The saturation field of the spin-2 Heisenberg J₁–J₂ chain

Each site n ∈ ℤ has a spin Sₙ of length 2 (ħ = 1), and

H = H₀ − h Sᶻ_total, with H₀ = Σₙ [Sₙ·Sₙ₊₁ + 2 Sₙ·Sₙ₊₂].

Bracket h_sat, the least h at which the polarized state is a ground state.

Upper bounds are rounded up, after adding a tiny safety margin.

The polarized state has ⟨H₀⟩ = 4 + 2 × 4 = 12 per site. A magnon (one spin lowered by a step) of momentum k costs h + T(k), with T(k) = −12 + 4 cos k + 8 cos 2k.

With u = cos k, h + T = h + 16u² + 4u − 20. This is h at k = 0 and h − 8 at k = π. Over all k, the largest root in h occurs at cos k = −1/8. Below it a magnon lowers the energy, so h_sat ≥ h₁ = 20.25, where h + T = 16(u + 0.125)².

For each spin let ν = s − Sᶻ and β = S⁺/√(2s). Then, summing the quadratic form over sites, H = const + β†(h + T)β + V, with

V = Σₙ [νₙνₙ₊₁ + 2 νₙνₙ₊₂ + (h − 12) νₙ(νₙ − 1)/4].

At h = 20.25, with |A|² = A†A, β†(h + T)β = Σₙ [(1/16) |4S⁺ₙ + S⁺ₙ₊₁ + 4S⁺ₙ₊₂|²]. Every part is nonnegative at h₁, so h_sat = h₁ exactly.

For comparison, H is the sum of the translates of

K = (1/2) (S₁·S₂ + S₂·S₃) + 2 S₁·S₃ − h[(1/3) (Sᶻ₁ + Sᶻ₂ + Sᶻ₃)],

whose polarized state lies below all its states with 1, 2, 3 and 4 magnons beyond h ≈ 27.00000, 24.000, 21.000 and 18.000 respectively (no larger number needs more than the highest of these), so h_sat ≤ 27.00001. Adding to K the best terms that cancel between translates gives 20.25001.

With coupling g on Sₙ·Sₙ₊₂, the cluster S₁S₂S₃ confirms each h₁ as h_sat to 0.00001:

g | h₁ | reached at
−2 | 8 | k = π
0.5 | 9 | cos k = −1/2
1 | 12.5 | cos k = −1/4
3 | 169/6 | cos k = −1/12
4 | 36.125 | cos k = −1/16
6 | 625/12 | cos k = −1/24